The occupation of 11σ in ZnF from density matrices under an energy cap

ZnF has a bond of 1.80 Å, with z pointing from Zn to F. Ĥ is the Coulomb Hamiltonian of 7 electrons (32 more are frozen) in 9 orbitals: 9σ² 4π⁴ 10σ¹ of Hartree–Fock (ROHF) in cc-pVTZ, and the 5 virtual combinations with the largest summed exchange integrals with them. Its rounded integrals define a finite-basis problem, not the continuum one. Energies are in mEh, with totals counted from E(ROHF) = −1877.328 Eh. The spin-averaged Fock levels are 9σ −557 (89% on F), 4π −537 (97% on F), 10σ −156 (97% on Zn), 11σ 4819, 5π 4892 and 2δ 5757. Percentages are uncertified weights of orbitals on atoms and, below, of vectors in excitations i → a of the ROHF determinant (only the largest are listed).

ψ is the lowest of 1536 ²A₁ states (in C₂v), and A is the occupation of 11σ, the number of electrons in that orbital. Operators are projected on these states. Enclose ⟨A⟩ in ψ by semidefinite programs over the 498 elements of the spin-averaged one- and two-electron density matrices, given the electron number N, the spin S and an upper bound U on the energy. Only the mean of S² is imposed, which is weaker than working in the state of largest S_z. Bounds are rounded outwards. Widths are taken from the printed bounds; other table entries, intermediate steps and diagnostics use unrounded values.

The one-electron matrix of A has the rounded eigenvalues 0 (×8), 1. Filling the unrounded ones from either end with 4 up spins and 3 down spins gives A₋ = 0 ≤ A ≤ A₊ = 2. Every state has ⟨O†O⟩ ≥ 0 for O ~ aa (D), a†a† (Q) and a†a (G), and ⟨O†O + OO†⟩ ≥ 0 for aaa (T1) and a†aa (T2). For O ~ a†a that keep its spin and spatial symmetry, the eigenstate ψ also obeys 8 Brillouin equations ⟨[Ĥ, O]⟩ = 0 (B) and, being the lowest, stability, ⟨[O†, [Ĥ, O]]⟩ ≥ 0 (St). So ⟨A⟩ lies between the extremes of A over all density matrices that pass these tests and have ⟨Ĥ⟩ ≤ U; no gap is needed. With U = −54.40, from full CI, verified dual solutions give these intervals, whose widths are in units of 0.00230, the distance from ROHF's 0 to the uncertified true 0.00230:
conditions | largest block | seconds | energy ≥ | ⟨A⟩ | width
D and occupations ≤ 2 | 17 | 0.70 | −1155 | [A₋, 0.38] | 170
DQ | 17 | 0.92 | −283 | [A₋, 0.091] | 40
DQG | 25 | 2.3 | −59.3 | [0.0006, 0.0060] | 2.3
DQG + B | 25 | 2.3 | −59.3 | [0.0006, 0.0060] | 2.3
DQG + T1 + T2 | 196 | 82 | −54.81 | [0.0016, 0.0031] | 0.65
DQG + T1 + T2 + B | 196 | 76 | −54.81 | [0.0016, 0.0031] | 0.65

B removes under 3% of the DQG width. It cannot raise the energy bound, since the relaxed set is closed under orbital rotations. T1 and T2 take the distance from that bound to U from 4.9 to 0.41, for which a square-root law predicts a width of 0.0054×√(0.41/4.9) ≈ 0.0016; it is 0.0015. Keeping occupations between 0 and 2, DQG + B gives [A₋, 0.021] without D, [0.0002, 0.0081] without Q and [A₋, 0.090] without G.

On states of this N and S, with the squares O†O sorted by O's spin, the DQG certificates read, with rounded multipliers, A − 0.0006 ⪰ 0.000129(U − Ĥ) + squares, whose mean in ψ includes 39% from triplet D, 33% from singlet G and 16% from singlet D; and 0.0060 − A ⪰ 0.000443(U − Ĥ) + squares, whose mean in ψ includes 27% from singlet G, 26% from triplet D and 23% from singlet D. DQG's extreme one-electron density matrices (uncertified) differ most in:
element | of A | at the minimum | in ψ | at the maximum
9σ–11σ | 0 | 0.001 | 0.002 | 0.007
11σ | 1 | 0.001 | 0.002 | 0.006
9σ | 0 | 1.998 | 1.997 | 1.993
10σ–11σ | 0 | 0.0004 | 0.001 | 0.003
The minimum has |⟨[Ĥ, O]⟩| = 8.3 for the rotation of 9σ into 11σ, and a violated doublet T2 condition, led by a†(4π) a(4π) a(5π). The maximum has |⟨[Ĥ, O]⟩| = 33 for the rotation of 9σ into 11σ, and a violated doublet T2 condition, led by a†(11σ) a(11σ) a(9σ).

Looser caps give these intervals, beside the extremes over genuine states under the same cap:
cap U | all ²A₁ states (uncertified) | DQG | DQG + B | DQG + B + St
none | – | [A₋, A₊] | [A₋, A₊] | [A₋, A₊]
0 (ROHF) | [0.000, 0.020] | [A₋, 0.023] | [A₋, 0.023] | [A₋, 0.023]
−54.1 (CISD) | [0.0017, 0.0030] | [0.0005, 0.0061] | [0.0005, 0.0061] | [0.0005, 0.0061]
−54.40 (full CI) | [0.00219, 0.00241] | [0.0006, 0.0060] | [0.0006, 0.0060] | [0.0006, 0.0060]